Bounds on ground-state correlations in the t–J model on the anisotropic triangular lattice at n = 3/4

Spin-½ electrons move on an infinite two-dimensional lattice, and the operators c are projected so that no site is doubly occupied. The bond vectors, in the lattice basis, are of two types:
  α (sides): (1,0), (0,1), with t = 1, J = 2
  β (one diagonal): (1,1), with t = 0.7, J = 0.98
Each site has six bonds.

  H = Σ_bonds [−t T_ij + J(S_i·S_j − (1/4) n_i n_j)],

with T_ij = Σ_σ (c†_iσ c_jσ + h.c.), n_i = n_i↑ + n_i↓ and S_i the spin at i. There are n = 3/4 electrons per site, and e is the ground-state energy per site. What can be proved about ⟨S(00)·S(11)⟩ and ⟨n(00) n(01)⟩ and about other local means, in any ground state averaged over the translations and point symmetries of H? Sites are named by position, so 10 is the site at (1,0).

Bounds and proved ranges are rounded outwards (lower ends down, upper ends up), and a tiny safety margin can shift even round values. Percentages and ratios come from the printed numbers.

Averaging also over spin rotations changes none of the means bounded here. The state's expectation values (moments) have the given density, and obey four more kinds of constraint. Minimizing and maximizing a mean over all symmetric moments that do so is a semidefinite program, whose dual certifies the range.

Positivity: ⟨O†O⟩ ≥ 0 for every O on one bond, and for all linear combinations of the following. Operators are taken from windows: those of radius 0 to 2, counted in bonds, around the site 00 hold 1, 7 and 19 sites. The largest supplies c_i. That of radius 1 supplies S_i; n_i; c†_i c_j; c_i c_j; ñ_i c_j; S_i c_j; S_i S_j; S_i c_l. Here a pair i, j is a bond; l is two bonds from i; ñ_i = n_i − 2/3. Adjoints and all spin components are included. Positivity is also imposed for all O on the sites 00 01 02 11 12. These involve 756 moments and give e ≥ −2.307.

Energy: a ground state lies below every trial state. Uncorrelated sites, filled at random, have energy −2241/3200. A Fermi sea with one fixed spin direction on each site in a tripled cell (a net spin of 0.04 per site, densities that differ by up to 0.38 on equivalent sites) gives e ≤ −1.464. Separate strips holding 5/6 of the bonds, in matrix-product states of bond dimension 120, give e ≤ −1.942. So the moments' energy is held below −1.942.

Stationarity: ⟨[H, O]⟩ = 0 for every number-conserving O. A search among O of low degree gave two independent equations with no new moments.

Stability: the state is a ground state of H − μN for some chemical potential μ, so ⟨O†[H − μN, O]⟩ ≥ 0. This is imposed for linear combinations of one-site operators from the window of radius 1. Since μ is unknown, they have to conserve N. For Hermitian O it is the sum rule ⟨[O, [H, O]]⟩ ≥ 0:
  O = n(00) gives 4⟨T(00,01)⟩ + 1.4⟨T(00,11)⟩ ≥ 0;
  O = Sᶻ(00) gives ⟨T(00,01)⟩ − (16/3)⟨S(00)·S(01)⟩ + 0.35⟨T(00,11)⟩ − (98/75)⟨S(00)·S(11)⟩ ≥ 0.

The table has the proved ranges as constraints are added, and then as some are weakened again.
constraints | ⟨S(00)·S(11)⟩ | ⟨n(00) n(01)⟩ | seconds
single bonds and energy | −0.563 to 0.188 | 0.499 to 0.751 | <0.1
positivity and energy | −0.303 to 0.182 | 0.499 to 0.738 | 5
+ stationarity | −0.300 to 0.182 | 0.499 to 0.738 | 5
+ stability | −0.300 to 0.182 | 0.499 to 0.738 | 4
all four, with the mean-field ceiling −1.464 | −0.365 to 0.188 | 0.499 to 0.751 | 4
no energy ceiling | −0.376 to 0.188 | 0.499 to 0.751 | 3
no energy ceiling and no stability | −0.376 to 0.188 | 0.499 to 0.751 | 3
For ⟨S(00)·S(11)⟩, stationarity narrows the range hardly at all. With no ceiling it is 1.2 times as wide. For ⟨n(00) n(01)⟩, stationarity leaves the range as it is. The ceiling adds little.

With all constraints, the proved ranges are these, beside uncertified values.
mean | bonds apart | proved range | best trial state | mean field
⟨T(00,11)⟩ | 1 | −0.155 to 0.499 | 0.245 | 0.101
⟨T(00,01)⟩ | 1 | 0.011 to 0.397 | 0.222 | 0.178
⟨T(00,20)⟩ | 2 | −0.394 to 0.407 | −0.014 | −0.017
⟨T(00,21)⟩ | 2 | −0.379 to 0.371 | −0.022 | −0.036
⟨T(01,10)⟩ | 2 | −0.497 to 0.494 | 0.008 | −0.123
⟨T(00,22)⟩ | 2 | −0.545 to 0.539 | −0.094 | −0.017
⟨S(00)·S(11)⟩ | 1 | −0.300 to 0.182 | 0.004 | −0.074
⟨S(00)·S(01)⟩ | 1 | −0.276 to −0.038 | −0.160 | −0.078
⟨S(00)·S(20)⟩ | 2 | −0.369 to 0.184 | 0.035 | −0.072
⟨S(00)·S(22)⟩ | 2 | −0.441 to 0.186 | 0.002 | −0.072
⟨S(00)·S(21)⟩ | 2 | −0.301 to 0.177 | −0.007 | 0.148
⟨n(00) n(01)⟩ | 1 | 0.499 to 0.738 | 0.561 | 0.523
⟨n(00) n(20)⟩ | 2 | 0.499 to 0.743 | 0.560 | 0.547
⟨n(00) n(21)⟩ | 2 | 0.499 to 0.741 | 0.548 | 0.593
⟨n(00) n(22)⟩ | 2 | 0.385 to 0.746 | 0.541 | 0.547

The sign of the spin correlation is antiferromagnetic for ⟨S(00)·S(01)⟩, and left open for ⟨S(00)·S(11)⟩, ⟨S(00)·S(20)⟩, ⟨S(00)·S(22)⟩ and ⟨S(00)·S(21)⟩. The ranges exclude none of the mean-field values. The energy itself is known to 29% of the 1.242 gained over the uncorrelated sites: −2.307 ≤ e ≤ −1.942.